Ranking eight arrangements of LiHe₂H⁶⁺ at R = 1.25 bohr

Two electrons (three for doublets and quartets) move in the continuum around fixed charges Z = 3, 2, 2 and 1. In atomic units Ĥ is the sum of h = −∇²/2 − ΣZ/r for each electron and the Coulomb energies among the electrons and among the centres. With R = 1.25, the shapes are:
(a) He(1), Li, He(2) and H go round a rhombus of side R, whose angle at He(1) is 75° (C2v, in the yz plane)
(b) Li, He(1), H and He(2) go round a rhombus of side R, whose angle at Li is 75° (C2v, in the yz plane)
(c) He(1), He(2) and Li are each a distance R from H, with He(1) and He(2) opposite and Li at right angles to them (C2v, in the yz plane)
(d) He(1), He(2) and H are each a distance R from Li, with He(1) and He(2) opposite and H at right angles to them (C2v, in the yz plane)
(e) He(1), He(2) and H form an equilateral triangle of side R, and Li is a distance R beyond H, on the line from the triangle's centre (C2v, in the yz plane)
(f) He(1), He(2) and Li form an equilateral triangle of side R, and H is a distance R beyond Li, on the line from the triangle's centre (C2v, in the yz plane)
(g) He(1), He(2) and H form an equilateral triangle of side R, and Li is a distance 2R beyond H, on the line from the triangle's centre (C2v, in the yz plane)
(h) He(1), He(2) and Li form an equilateral triangle of side R, and H is a distance 2R beyond Li, on the line from the triangle's centre (C2v, in the yz plane)
How are their lowest singlets, triplets, doublets and quartets ordered?

Bounds are rounded outwards (lower ones down, upper ones up). Widths come from the printed bounds.

Each shape's own Coulomb energy, and certified bounds on its lowest one-electron levels, are:

shape | centres' energy | lower bounds on the levels of h
(a) | 2·2/1.25 + 2·6/1.25 + 3/1.522 + 4/1.983 ≈ 16.788 | 1a₁ −8.503, 2a₁ −6.020, 1b₂ −5.995
(b) | 2·2/1.25 + 2·6/1.25 + 4/1.522 + 3/1.983 ≈ 16.941 | 1a₁ −8.421, 2a₁ −6.405, 1b₂ −5.905
(c) | 2·2/1.25 + 3/1.25 + 2·6/1.7678 + 4/2.5 ≈ 13.988 | 1a₁ −7.654, 2a₁ −5.658, 1b₂ −5.304
(d) | 3/1.25 + 2·6/1.25 + 2·2/1.7678 + 4/2.5 ≈ 15.863 | 1a₁ −8.546, 1b₂ −5.827, 2a₁ −5.227
(e) | 2·2/1.25 + 3/1.25 + 4/1.25 + 2·6/2.415 ≈ 13.769 | 1a₁ −7.047, 2a₁ −6.225, 1b₂ −4.799
(f) | 3/1.25 + 4/1.25 + 2·6/1.25 + 2·2/2.415 ≈ 16.856 | 1a₁ −8.632, 2a₁ −6.429, 1b₂ −5.557
(g) | 2·2/1.25 + 4/1.25 + 3/2.5 + 2·6/3.6366 ≈ 10.900 | 1a₁ −6.010, 2a₁ −5.735, 1b₂ −4.349
(h) | 4/1.25 + 2·6/1.25 + 3/2.5 + 2·2/3.637 ≈ 15.100 | 1a₁ −8.291, 2a₁ −6.217, 1b₂ −5.400

The electrons' repulsion is positive, so filling those levels gives a lower bound, called bare. Bazley's bound restores part of the repulsion, by the Cauchy–Schwarz inequality 1/r₁₂ ≥ (Q r₁₂ Q)⁻¹ on a set Q of orbital pairs. Correlated Gaussians give the upper bound. If that lies below Bazley's bound ρ on the next level of the same symmetry (or a later one, if several are treated together), their residual, weighted by the inverse kinetic energy, gives a third lower bound (Temple and Lehmann). The lowest singlet has no node and so is totally symmetric, while for other spins the lower bounds are taken over every symmetry and Gaussians are tried in the likeliest. The leading configurations' weights are uncertified. Energies below include the centres' own, unrounded. Each enclosure's width is divided by the difference between the table's highest and lowest upper bounds, and braces group overlapping enclosures.

singlet | lowest found | bare | Bazley | best enclosure | width
(a) | ¹A₁ (1a₁)² 95% | −0.219 | 1.257 | [1.3614541, 1.3615124] | 0.0027%
(b) | ¹A₁ (1a₁)² 93% | 0.098 | 1.498 | [1.5840971, 1.5841761] | 0.0037%
(c) | ¹A₁ (1a₁)² 91% | −1.320 | 0.153 | [0.2613012, 0.2613866] | 0.0040%
(d) | ¹A₁ (1a₁)² 96% | −1.230 | 0.316 | [0.4685723, 0.4686010] | 0.0013%
(e) | ¹A₁ 1a₁ 2a₁ 66% | −0.325 | 0.864 | [0.912594, 0.913188] | 0.028%
(f) | ¹A₁ (1a₁)² 94% | −0.408 | 1.056 | [1.1602364, 1.1603038] | 0.0032%
(g) | ¹A₁ 1a₁ 2a₁ over 99% | −1.121 | −0.554 | [−0.5455689, −0.5455211] | 0.0022%
(h) | ¹A₁ (1a₁)² 94% | −1.483 | −0.058 | [0.0385743, 0.0386202] | 0.0022%

So (g) < (h) < (c) < (d) < (e) < (f) < (a) < (b), with (g) the lowest of these by at least 0.5840954. Of 28 comparisons with the upper bounds, the bare bounds settle 5, Bazley's 28 and the best 28. Without the centres' energy the order is (f) < (a) < (d) < (b) < (h) < (c) < (e) < (g).

triplet | lowest found | bare | Bazley | best enclosure | width
(a) | ³A₁ 1a₁ 2a₁ over 99% | 2.264 | 3.054 | [3.072992, 3.073158] | 0.0046%
(b) | ³A₁ 1a₁ 2a₁ over 99% | 2.114 | 2.897 | [2.9117903, 2.9118800] | 0.0025%
(c) | ³A₁ 1a₁ 2a₁ 99% | 0.676 | 1.348 | [1.362764, 1.362910] | 0.0040%
(d) | ³B₂ 1a₁ 1b₂ 99% | 1.489 | 2.268 | [2.3003162, 2.3003677] | 0.0014%
(e) | ³A₁ 1a₁ 2a₁ over 99% | 0.497 | 0.980 | [1.0117628, 1.0118135] | 0.0014%
(f) | ³A₁ 1a₁ 2a₁ over 99% | 1.795 | 2.601 | [2.6186922, 2.6187599] | 0.0019%
(g) | ³A₁ 1a₁ 2a₁ over 99% | −0.846 | −0.554 | [−0.5453376, −0.5453174] | 0.00056%
(h) | ³A₁ 1a₁ 2a₁ over 99% | 0.591 | 1.400 | [1.4196680, 1.4197046] | 0.0010%

So (g) < (e) < (c) < (h) < (d) < (f) < (b) < (a), with (g) the lowest of these by at least 1.5570802. Of 28 comparisons with the upper bounds, the bare bounds settle 19, Bazley's 28 and the best 28. Without the centres' energy the order is (f) < (b) < (a) < (h) < (d) < (e) < (c) < (g).

doublet | lowest found | bare | Bazley | best enclosure | width
(a) | ²B₂ | −6.239 | −3.149 | [−3.067, −3.0175] | 5.5%
(d) | ²B₂ | −7.057 | −3.936 | [−3.7762, −3.7451] | 3.5%
(e) | ²A₁ | −6.550 | −4.084 | [−4.0044, −3.9180] | 9.6%
(f) | ²A₁ | −6.837 | −3.611 | [−3.4975, −3.4351] | 6.9%

No doublet was sought for (b), (c), (g) or (h). For the others (e) < (d) < (f) < (a), with (e) the lowest of these by at least 0.1418. Of 6 comparisons with the upper bounds, the bare bounds settle 0, Bazley's 5 and the best 6. Without the centres' energy the order is (f) < (a) < (d) < (e).

quartet | lowest found | bare | Bazley | best enclosure | width
(a) | ⁴B₂ | −3.731 | −1.545 | [−1.51247, −1.50633] | 0.51%
(d) | ⁴B₂ | −3.738 | −1.735 | [−1.7012, −1.6616] | 3.3%
(e) | ⁴B₂ | −4.302 | −2.669 | [−2.60396, −2.59846] | 0.46%
(f) | ⁴B₂ | −3.762 | −1.455 | [−1.4235, −1.3946] | 2.4%

No quartet was sought for (b), (c), (g) or (h). For the others (e) < (d) < (a) < (f), with (e) the lowest of these by at least 0.89726. Of 6 comparisons with the upper bounds, the bare bounds settle 0, Bazley's 6 and the best 6. Without the centres' energy the order is (a) < (f) < (d) < (e).